Sturmian bounds for H₅⁴⁺ as a piece of the face-centred cubic lattice

Nuclei 1–5, each of charge 1, are fixed at (0,0,1), (1,0,0), (2,0,1), (3,1,1) and (4,1,0), in units of 3/√2. An electron in ℝ³, at distances r₁, …, r₅ from them, has H = −½Δ − 1/r₁ − … − 1/r₅ in atomic units. We enclose its ground energy E.

Bounds are rounded outwards (lower ones down, upper ones up), and the ratios Mv/v up for E's lower bound and down for its upper one. Gaps and percentages of −E come from the printed bounds.

The point group is C₁, and no two sites are equivalent. The table gives the distances Rᵢⱼ, the potential of the other charges Zⱼ, and ⟨H⟩ (rounded up) in each nucleus's own 1s orbital. Distances, overlaps and matrices are shown rounded, but used unrounded.
site | to 1 | to 2 | to 3 | to 4 | to 5 | Σ Zⱼ/Rᵢⱼ | 1s energy
1 | 0 | 3 | 4.24 | 6.71 | 9 | 0.829 | −1.32
2 | 3 | 0 | 3 | 5.20 | 6.71 | 1.01 | −1.50
3 | 4.24 | 3 | 0 | 3 | 5.20 | 1.09 | −1.58
4 | 6.71 | 5.20 | 3 | 0 | 3 | 1.01 | −1.50
5 | 9 | 6.71 | 5.20 | 3 | 0 | 0.786 | −1.28
Site 3 gives E ≤ −1.58, and merging all 5 units of charge gives E ≥ −12.5.

In the inner product of −½Δ + k²/2, k/rᵢ = Σₙ Pᵢₙ/n, where Pᵢₙ projects on the n² Sturmians of shell n about site i (hydrogen orbitals, all with exponent k). So H ≥ −k²/2 exactly when K = Σ ZᵢPᵢₙ/n is at most k (Birman–Schwinger). Past shell N, replacing 1/n by 1/(N+1) raises K and gives a lower bound on E, while replacing it by 0 gives an upper bound. As Σₙ Pᵢₙ = 1, either leaves a finite matrix.

For N = 1, K ≤ 2.5 + ½Σ ZᵢPᵢ₁, and that sum's nonzero eigenvalues are those of Mᵢⱼ = S(Rᵢⱼ)Zⱼ, with the overlap S(R) = (1+kR)e^(−kR). For a positive v, the top one lies between the least and greatest (Mv)ᵢ/vᵢ (Collatz–Wielandt). At k = 3.05, S(3) = 0.0011 and the rest are under 0.0005. With v = 1 the greatest ratio is 1.003. So K ≤ 2.5 + 1.003/2 ≤ 3.05, and E ≥ −4.65125.
For the upper bound, K ≥ Σ ZᵢPᵢ₁. At k = 1.2, S(3) = 0.126, S(4.24) = 0.037, S(5.20) = 0.014, S(6.71) = 0.0029 and the rest are under 0.0005. Here are M and a v:
M | 1 | 2 | 3 | 4 | 5 | v | Mv/v
1 | 1 | 0.126 | 0.037 | 0.003 | <0.001 | 1 | 1.332
2 | 0.126 | 1 | 0.126 | 0.014 | 0.003 | 2 | 1.204
3 | 0.037 | 0.126 | 1 | 0.126 | 0.014 | 2 | 1.277
4 | 0.003 | 0.014 | 0.126 | 1 | 0.126 | 2 | 1.204
5 | <0.001 | 0.003 | 0.014 | 0.126 | 1 | 1 | 1.285
So K reaches 1.204 ≥ 1.2, and E ≤ −0.72.

More shells, with k tuned, give these bounds in interval arithmetic.
N | functions | tail 5/(N+1) | lower | upper | gap/(−E) | time
1 | 5 | 5/2 | −4.51 | −0.75 | 227% | 20 ms
2 | 25 | 5/3 | −2.75 | −0.96 | 108% | 20 ms
3 | 70 | 5/4 | −2.09 | −1.20 | 54% | 20 ms
4 | 150 | 1 | −1.85 | −1.38 | 28% | 40 ms
6 | 455 | 5/7 | −1.72 | −1.58 | 8.5% | 0.2 s
8 | 1020 | 5/9 | −1.686 | −1.642 | 2.7% | 1.1 s
10 | 1925 | 5/11 | −1.678 | −1.655 | 1.4% | 4.3 s
From N = 6 to 10 the gap falls like N^−3.5. The upper bound passes site 3's −1.58 by N = 8. An uncertified Ritz calculation in 251 Gaussians gives −1.669.

A cut only misprices the weight beyond it. Here, uncertified, are the N = 10 trial state's weights ⟨Pᵢₙ⟩ in percent, the Gaussians' ⟨1/rᵢ⟩ = −∂E/∂Zᵢ, and the same derivative of the N = 2 lower bound.
site | n=1 | 2 | 3 | 4 | 5 | 6 | 7 | 8 | n>8 | ⟨1/rᵢ⟩ | at N=2
1 | 1.7 | 4.3 | 12.6 | 22.8 | 23.4 | 15.4 | 8.1 | 4.0 | 7.7 | 0.267 | 0.909
2 | 15.3 | 16.8 | 21.7 | 22.1 | 12.9 | 4.5 | 2.3 | 1.2 | 3.2 | 0.474 | 1.16
3 | 43.9 | 26.7 | 14.6 | 9.1 | 3.1 | 0.7 | 0.6 | 0.3 | 1.0 | 0.759 | 1.28
4 | 11.0 | 12.5 | 19.3 | 24.5 | 17.1 | 6.9 | 3.2 | 1.5 | 4.0 | 0.412 | 1.12
5 | 0.5 | 1.6 | 5.5 | 12.7 | 19.1 | 21.4 | 17.9 | 9.1 | 12.2 | 0.210 | 0.868
So ⟨−½Δ⟩ ≈ −1.669 + 0.267 + 0.474 + 0.759 + 0.412 + 0.210 ≈ 0.45. Cutting only some sites from 6 shells to 2 drops the lower bound from −1.711 to −1.938 for {5} (14% of −E), −1.912 for {1} (12%), −1.881 for {4} (10%), −1.865 for {2} (9.3%) and −1.785 for {3} (4.5%).

Taking one nucleus away, with the others fixed, releases its repulsion less the rise in E:
removed | N | new E | repulsion lost | net energy released
1 | 11 | [−1.454, −1.441] | [0.829, 0.830] | [0.592, 0.629]
2 | 8 | [−1.392, −1.349] | [1.008, 1.009] | [0.679, 0.746]
3 | 13 | [−1.239, −1.223] | [1.094, 1.095] | [0.639, 0.679]
4 | 8 | [−1.413, −1.371] | [1.008, 1.009] | [0.701, 0.767]
5 | 8 | [−1.492, −1.467] | [0.785, 0.786] | [0.574, 0.623]
These bounds don't decide whether losing 2 or 4 releases most.